A Delsarte–Yudin test of the axes through a Reed–Solomon code of length 9 and dimension 2 over GF(8) as a ground state of (1 − r²)² on ℝP⁶²

N = 64 undirected axes in ℝ⁶³ act as classical particles. Two at an angle θ have the distance r = sin θ. The energy E sums (1 − r²)² over all 2016 pairs, and E₀ is its minimum. The candidate is the axes through the values of all polynomials of degree below 2 over GF(8) at 8 fixed points, followed by the coefficient of degree 1, with each symbol replaced by a vertex of a regular simplex in ℝ⁷ centred at 0 and the whole vector normalized.

Bounds are rounded outwards (lower ones down, upper ones up).

Words that differ in w places have the inner product 1 − (8/63)w. Any 2 symbols determine a word, so inclusion–exclusion counts its partners as 63 at w = 8. For axes these inner products are squared.

With t = cos²θ, a pair has f(t) = t². The zonal polynomials of ℝP⁶² are P₁ = (63t − 1)/62, P₂ = (4355t² − 390t + 3)/3968, P₃ = (109411t³ − 23115t² + 1005t − 5)/87296, … Decimals are calculated from unrounded values, and then rounded.
t | partners n | f | P₁ | P₂ | P₃
1/3969 | 63 | 1/15752961 | −1/63 | 0.00073135 | −5.4393×10⁻⁵
So E/N = ½ Σ n f = 1/500094. The candidate's structure factors S_k = 1 + Σ n P_k are S₁ = 0, S₂ = 261568/250047, S₃ = 0.99657, so it's a 1-design. Any configuration's S_k are sums of squares, and for h = Σ c_k P_k,
2E/N = 64c₀ − h(1) + Σ n (f − h) + Σ_(k≥1) c_k S_k.
A bound needs h ≤ f and c₁, c₂, … ≥ 0.

Equality needs h to touch f at the candidate's value of t, tangentially. That takes degree 1, which the design's strength covers. At t = 1/3969, f = 1/15752961 and f′ = 2/3969, so the tangent is h = 125/15752961 + (124/250047) P₁. The slack f − h = (t − 1/3969)² is nonnegative on [0, 1).

Hence E₀/N ≥ (64c₀ − h(1))/2 = (64 × 125/15752961 − 7937/15752961)/2. Both slack sums vanish exactly on the candidate, so it is a ground state, and 0.00000199962 ≤ E₀/N ≤ 0.00000199963. Newton's products have no negative coefficient on P₁, P₂, …, so the proof works for every f with nonnegative derivatives: the candidate is universally optimal in Cohn and Kumar's sense.